Confinement by zero-point motion across flat valleys

A particle in four dimensions has H = −∇² + V with V = 8x²y² + 8x²z² + y²u²/2 + 2z²u² (ħ²/2m = 1). E₀ is its lowest energy. V vanishes along every axis. Show that the spectrum is discrete all the same, and enclose E₀.

Bounds are rounded outwards (lower ones down, upper ones up), and the constant 1.018 is rounded down. Percentage gaps come from the rounded numbers as printed.

Split each term 2kx²y² of V into equal halves. One borrows a share s of y's kinetic energy, with −s∂²/∂y² + kx²y² ≥ √(sk)|x|, and the other borrows likewise from x. What is left separates, and −μ∂²/∂x² + g|x| ≥ 1.018(μg²)^(1/3) by the first zero of Ai′. That operator has a discrete spectrum, so H has too.

Let x lend 1/4, y lend 1/4, z lend 1/4 and u lend 1/4 to each term that contains it. Then
  x: μ = 1 − 2(1/4) = 1/2, g = √((1/4)·4) + √((1/4)·4) = 1 + 1 = 2, μg² = 2
  y: μ = 1 − 2(1/4) = 1/2, g = √((1/4)·4) + √((1/4)·(1/4)) = 1 + 1/4 = 5/4, μg² = 25/32
  z: μ = 1 − 2(1/4) = 1/2, g = √((1/4)·4) + √((1/4)·1) = 1 + 1/2 = 3/2, μg² = 9/8
  u: μ = 1 − 2(1/4) = 1/2, g = √((1/4)·(1/4)) + √((1/4)·1) = 1/4 + 1/2 = 3/4, μg² = 9/32
so E₀ ≥ 1.018[2^(1/3) + (25/32)^(1/3) + (9/8)^(1/3) + (9/32)^(1/3)] > 3.94.

Upper bound. Let ψ² be Gaussian with variances (α, β, δ, ε) and mean 0, so that its kinetic energy is 1/(4α) + 1/(4β) + 1/(4δ) + 1/(4ε). Here ⟨V⟩ = 8αβ + 8αδ + βε/2 + 2δε. With α = 1/6, β = 1/3, δ = 1/3 and ε = 2/3, E₀ ≤ (3/2 + 3/4 + 3/4 + 3/8) + (4/9 + 4/9 + 1/9 + 4/9) = 347/72 < 4.82.

So 3.94 ≤ E₀ ≤ 4.82, a gap of 18% of the upper bound.